Is there a gap in a weighted Fredkin chain?

Each site of an infinite chain has the states |u⟩, |d⟩, and H = Σhᵢ, where hᵢ acts on 3 consecutive sites as P₁ + P₂ + P₃, with orthogonal projectors on
P₁: 2|udu⟩ − |uud⟩
P₂: 2|dud⟩ − 3|udd⟩
P₃: the span of |duu⟩, |ddu⟩
Bound Δ, the infimum of the positive spectrum over all finite defects and domain walls between zero-energy states.

All bounds are rounded outwards (lower ones down, upper ones up). The percentage width comes from the printed bounds, as does the percentage after “at least”, which is rounded down.

The moves conserve the count N(d). Up to period 3, the repeating patterns on which no term acts are u and d.

Upper bounds. H maps a finite defect in such patterns only to other shapes and positions of it, and any positive level among these is at least Δ (z is the Bloch phase per step, tried at ±1). A search of hundreds of defects for low levels gave these examples:
- …uuu d uuu… only hops, in steps of 1. On it 5H = 10 − 2z − 2z⁻¹. At z = 1 this is 6/5.
- …ddd u ddd… only hops, in steps of 1. On it 13H = 26 − 6z − 6z⁻¹. At z = 1 this is 14/13.
- …uuu ddd… reaches more than 1000 shapes. Keeping 3, 10, 40, 200, 1000 of them, always adding the narrowest neighbour (widths up to 3, 5, 7, 9, 11), and minimizing ⟨H²⟩/⟨H⟩, which ignores zero modes, gives Δ ≤ 0.539, 0.3734, 0.371648, 0.371639, 0.371639.

On 4 sites, h₁+h₂ splits the strings on which it acts into connected classes:
uuud uudu uduu: [[1,−2,0], [−2,5,−2], [0,−2,9]]/5, characteristic polynomial (x − 1)(25x² − 50x + 1), eigenvalues (5 − 2√6)/5, 1, (5 + 2√6)/5
uudd udud: [[58,−56], [−56,72]]/65, characteristic polynomial 65x² − 130x + 16, eigenvalues (65 − 7√65)/65, (65 + 7√65)/65
uddu duud dudu: [[110,0,−30], [0,78,−26], [−30,−26,72]]/65, characteristic polynomial (x − 2)(65x² − 130x + 56), eigenvalues (65 − 3√65)/65, (65 + 3√65)/65, 2
uddd dudd ddud: [[9,−6,0], [−6,13,−6], [0,−6,17]]/13, characteristic polynomial (x − 1)(169x² − 338x + 81), eigenvalues (13 − 2√22)/13, 1, (13 + 2√22)/13
duuu (and 1 more with this spectrum): 1
dduu: 2

On 5 sites, h₁+h₂+h₃ has these lowest classes:
uuuud uuudu uuduu uduuu: [[1,−2,0,0], [−2,5,−2,0], [0,−2,10,−2], [0,0,−2,9]]/5, characteristic polynomial (x − 1)(25x³ − 100x² + 97x − 2), eigenvalues 0.0211, 1, 1.59, 2.39
uuudd uudud uuddu uduud ududu: [[58,−56,0,0,0], [−56,85,0,−26,0], [0,0,123,0,−56], [0,−26,0,130,−26], [0,0,−56,−26,124]]/65, eigenvalues 0.177, 0.958, 1.72, 2.27, …
uuddd ududd uddud duudd dudud: [[58,−56,0,0,0], [−56,117,−30,0,0], [0,−30,130,0,−30], [0,0,0,123,−56], [0,0,−30,−56,92]]/65, eigenvalues 0.327, 0.663, 1.78, 2.45, …
udduu duuud duudu duduu: [[175,0,0,−30], [0,78,−26,0], [0,−26,130,−26], [−30,0,−26,137]]/65, characteristic polynomial 325x⁴ − 2600x³ + 7443x² − 8972x + 3808, eigenvalues 1.01, 1.66, 2.34, 2.99
udddd duddd ddudd dddud: [[9,−6,0,0], [−6,13,−6,0], [0,−6,26,−6], [0,0,−6,17]]/13, characteristic polynomial (x − 1)(169x³ − 676x² + 721x − 162), eigenvalues 0.306, 1, 1.32, 2.37
duuuu (and 1 more with this spectrum): 1

A short certificate, checked exactly, is M = 0.35{h₁,h₂} + 0.5{h₂,h₃} + 0.15{h₃,h₄} + 0.75{h₁,h₃} + 0.25{h₂,h₄} + {h₁,h₄} + ΣᵢΣ_P aᵢ(P) Pᵢ ≥ 0, where h = ΣP:
projector | a₁, a₂, a₃, a₄ | 1 − Σa
P₁ | −0.05, 0.35, 0.4, 0.04 | 0.26
P₂ | 0.11, 0.4, 0.15, 0.08 | 0.26
P₃ | 0.01, 0.4, 0.2, 0.13 | 0.26
The anticommutators have total weight 1 at each distance up to 3, as in H², and farther terms commute and have products ≥ 0. So the translates of M add up to at most H² − 0.26H, and Δ ≥ 0.26.

Lower bounds. Let εₘ be the least nonzero level of m consecutive terms with open ends. Terms more than 2 apart commute, so their products are ≥ 0, and ‖h‖ ≤ 1. Squaring the block and adding its translates, as Knabe did, then gives Δ ≥ (mεₘ − 2²)/(m − 2), which no length below makes positive. More flexibly, a semidefinite program makes Σᵢⱼhᵢhⱼ/(m − |i − j|) − γΣhᵢ/m + Y⊗1 − 1⊗Y ≥ 0 on the block, where Y acts on the excited states of m − 1 terms, within each class of strings that they connect. Over all translates Y cancels and only distant products are missing, so H² ≥ γH and Δ ≥ γ.
m | largest matrix | εₘ ≥ | in the class of | unknowns in Y | γ | seconds
3 | 5 | 0.0210 | uuuud | 24 | 0.256 | 0.04
4 | 9 | 0.0211 | uuuuud | 74 | 0.3661 | 0.06
5 | 14 | 0.0211 | uuuuuud | 230 | 0.3697 | 0.1
6 | 28 | 0.0211 | uuuuuuud | 762 | 0.37148 | 0.4
7 | 48 | 0.0211 | uuuuuuuud | 2576 | 0.371626 | 4
8 | 90 | 0.0211 | uuuuuuuuud | – | not run | 0.1
9 | 165 | 0.0211 | uuuuuuuuuud | – | not run | 0.4

What mattered at m = 6. Each version of that inequality is limited by a worst block state (uncertified), whose products at distance 0, 1, … add up to about the best γ, in units of its energy. With Y = 0 it has ≈0, ≈0, <1, 2, 55, 43% of its energy on successive terms, whereas Y forces equal shares.
version | % of its energy in the leading parts of h | products by distance | γ
Y = 0 | P₁: 64, P₃: 36 | 1.000, −1.265, 0.114, ≈0, ≈0, ≈0 | none
no products beyond distance 2 | P₂: 84, P₁: 9, P₃: 7 | 1.000, −0.809, 0.082 | 0.272
full | P₂: 85, P₃: 8, P₁: 7 | 1.000, −0.799, 0.084, 0.082, 0.003, 0.001 | 0.37148

So 0.371626 ≤ Δ ≤ 0.371639, a width of 0.0035% of the upper bound. The level ε₉ ≤ 0.0212, with ≈0, ≈0, ≈0, ≈0, ≈0, <1, 2, 54, 44% of its energy on successive terms, lies at least 94% below Δ: the ends put it inside the bulk gap.